The order of the low levels of Li₂⁴⁺ beside a charge −1/2 (line, R = 0.6 bohr)

Two electrons move in the continuum around fixed point charges: Li(1), X and Li(2) lie on a line in that order, with spacing R, where R = 0.6. In atomic units Ĥ = h₁ + h₂ + 1/r₁₂, with h = −∇²/2 − 3/r_Li(1) + (1/2)/r_X − 3/r_Li(2). Energies omit the Coulomb energy among the centres, −2·(3/2)/0.6 + 9/1.2 = 2.5. The point group is D∞h, of whose rotations about the z axis only multiples of 45° are used to sort the states. Levels are numbered 1¹Σg⁺, 2¹Σg⁺, … in each sector. How much of their order can be proved?

Bounds are rounded outwards (lower ones down, upper ones up). Gaps come from the printed numbers.

The states of h below −0.78 are counted by the eigenvalues above 1 of its Birman–Schwinger kernel. Expanding that in 1950 Sturmians, with a bound on the rest, shows that eigenvalue number 30 is at most 0.969, so there are only 29: 5×σg + 4×σu + 4×πu + 2×πg + 2×δg + δu + φu. Gaussian orbitals |i⟩ approximate those, and 2×σg + πg + σu + πu more allow for correlation. Bounds on their residuals prove h ≥ Σ eᵢ|i⟩⟨i| − 0.78(1 − P), where P projects on all 36. These are the main ones used below, with their radius about the centre of |charge|, their mean inverse distance from each kind of centre (which shows where they sit) and their e:

orbital | √⟨r²⟩ | ⟨1/r_Li(1)⟩ | ⟨1/r_X⟩ | e
1σg | 0.764 | 1.90 | 1.71 | −6.640
1σu | 0.866 | 2.00 | 1.39 | −5.599
1πu | 1.37 | 0.85 | 0.93 | −2.795
2σg | 1.91 | 0.71 | 0.71 | −2.325
3σg | 1.6 | 0.84 | 0.86 | −2.012
2σu | 2.2 | 0.67 | 0.58 | −1.938
1πg | 2.0 | 0.64 | 0.63 | −1.750
1δg | 2.3 | 0.51 | 0.53 | −1.510
2πu | 3.0 | 0.45 | 0.47 | −1.375
4σg | 3.7 | 0.38 | 0.39 | −1.195

Without repulsion a configuration has its bare energy, the sum of its e. A state with an electron outside P is only known to lie above −6.640 − 0.78 = −7.420, a ceiling on every bound from these orbitals. Bazley's projection restores part of the repulsion: by Cauchy–Schwarz, 1/r₁₂ is at least the operator that is (Q r₁₂ Q)⁻¹ on a set Q of configurations and 0 elsewhere, so that replacement lowers every level. Here Q holds all 1296 products, and the true Ĥ in the same space gives upper bounds (34 s). Each gap is relative to the level's distance below the one-electron ion at −6.638.

level | leading configuration (uncertified) | its bare energy | lower | upper | gap
1¹Σg⁺ | (1σg)² 94% | −6.640 − 6.640 = −13.280 | −12.109 | −12.052 | 1.1%
1³Σu⁺ | 1σg 1σu over 99% | −6.640 − 5.599 = −12.239 | −11.451 | −11.435 | 0.33%
1¹Σu⁺ | 1σg 1σu 97% | −6.640 − 5.599 = −12.239 | −10.632 | −10.455 | 4.6%
2¹Σg⁺ | (1σu)² 91% | −5.599 − 5.599 = −11.198 | −9.940 | −9.804 | 4.3%
1³Πu | 1σg 1πu 98% | −6.640 − 2.795 = −9.435 | −8.717 | −8.698 | 0.92%
1¹Πu | 1σg 1πu 95% | −6.640 − 2.795 = −9.435 | −8.631 | −8.590 | 2.1%
1³Σg⁺ | 1σg 2σg 97% | −6.640 − 2.325 = −8.965 | −8.406 | −8.393 | 0.74%
3¹Σg⁺ | 1σg 2σg 94% | −6.640 − 2.325 = −8.965 | −8.352 | −8.316 | 2.1%
2³Σu⁺ | 1σg 2σu 96% | −6.640 − 1.938 = −8.578 | −8.076 | −8.062 | 0.98%
2¹Σu⁺ | 1σg 2σu 91% | −6.640 − 1.938 = −8.578 | −8.053 | −8.025 | 2.0%
2³Σg⁺ | 1σg 3σg 93% | −6.640 − 2.012 = −8.652 | −8.008 | −7.974 | 2.5%
4¹Σg⁺ | 1σg 3σg 86% | −6.640 − 2.012 = −8.652 | −7.961 | −7.893 | 5.4%
1¹Πg | 1σg 1πg 75% | −6.640 − 1.750 = −8.390 | −7.885 | −7.867 | 1.5%
1³Πg | 1σg 1πg 83% | −6.640 − 1.750 = −8.390 | −7.869 | −7.848 | 1.7%
1³Δg | 1σg 1δg 94% | −6.640 − 1.510 = −8.150 | −7.699 | −7.671 | 2.7%
1¹Δg | 1σg 1δg 93% | −6.640 − 1.510 = −8.150 | −7.697 | −7.667 | 2.9%
2³Πg | 1σu 1πu 84% | −5.599 − 2.795 = −8.394 | −7.646 | −7.625 | 2.1%
2³Πu | 1σg 2πu 92% | −6.640 − 1.375 = −8.015 | −7.625 | −7.610 | 1.5%
2¹Πu | 1σg 2πu 87% | −6.640 − 1.375 = −8.015 | −7.605 | −7.581 | 2.5%
2¹Πg | 1σu 1πu 68% | −5.599 − 2.795 = −8.394 | −7.603 | −7.563 | 4.3%
3³Σg⁺ | 1σg 4σg 97% | −6.640 − 1.195 = −7.835 | −7.517 | −7.483 | 4.0%
5¹Σg⁺ | 1σg 4σg 94% | −6.640 − 1.195 = −7.835 | −7.505 | −7.453 | 6.4%

The same calculation puts every other level at −7.420 or above, so exactly 7·1 + 5·2 + 5·3 + 5·6 = 62 states lie lower, counting each level's spin and spatial degeneracy. The proved order is 1¹Σg⁺ < 1³Σu⁺ < 1¹Σu⁺ < 2¹Σg⁺ < 1³Πu < 1¹Πu < 1³Σg⁺ < 3¹Σg⁺ < 2³Σu⁺ < 2¹Σu⁺ < 2³Σg⁺ < 4¹Σg⁺ < {1¹Πg, 1³Πg} < {1³Δg, 1¹Δg} < {2³Πg, 2³Πu} < {2¹Πu, 2¹Πg} < {3³Σg⁺, 5¹Σg⁺}, with overlapping enclosures in braces. Repulsion puts 2³Πu below 2¹Πg, although 1σg 2πu starts 0.379 above 1σu 1πu.

Separate Temple–Lehmann bounds with correlated Gaussians narrow 1¹Σg⁺ to [−12.057023, −12.0570067], 1³Σu⁺ to [−11.4369469, −11.4369347], 1¹Σu⁺ to [−10.47175290, −10.47174301] and 2¹Σg⁺ to [−9.817393, −9.817325].

Where one configuration makes up at least half of both a triplet and a singlet of the same symmetry, the best of these enclosures test Hund's rule. The means are those of the pure configuration in each spin:

configuration | levels | ⟨r₁₂⟩ | ⟨1/r₁₂⟩ | singlet − triplet | lower level
1σg 1σu | 1³Σu⁺, 1¹Σu⁺ | 1.36, 0.714 | 0.812, 1.91 | [0.96518180, 0.96520389] | triplet
1σg 1πu | 1³Πu, 1¹Πu | 1.52, 1.39 | 0.769, 0.924 | [0.067, 0.127] | triplet
1σg 2σg | 1³Σg⁺, 3¹Σg⁺ | 1.94, 1.91 | 0.598, 0.699 | [0.041, 0.090] | triplet
1σg 2σu | 2³Σu⁺, 2¹Σu⁺ | 2.18, 2.17 | 0.547, 0.619 | [0.009, 0.051] | triplet
1σg 3σg | 2³Σg⁺, 4¹Σg⁺ | 1.67, 1.63 | 0.731, 0.851 | [0.013, 0.115] | triplet
1σg 1πg | 1³Πg, 1¹Πg | 1.97, 1.96 | 0.609, 0.651 | [−0.037, 0.002] | undecided
1σg 1δg | 1³Δg, 1¹Δg | 2.29, 2.29 | 0.506, 0.515 | [−0.026, 0.032] | undecided
1σu 1πu | 2³Πg, 2¹Πg | 1.51, 1.50 | 0.776, 0.848 | [0.022, 0.083] | triplet
1σg 2πu | 2³Πu, 2¹Πu | 2.90, 2.89 | 0.424, 0.462 | [0.005, 0.044] | triplet
1σg 4σg | 3³Σg⁺, 5¹Σg⁺ | 3.53, 3.53 | 0.348, 0.378 | [−0.022, 0.064] | undecided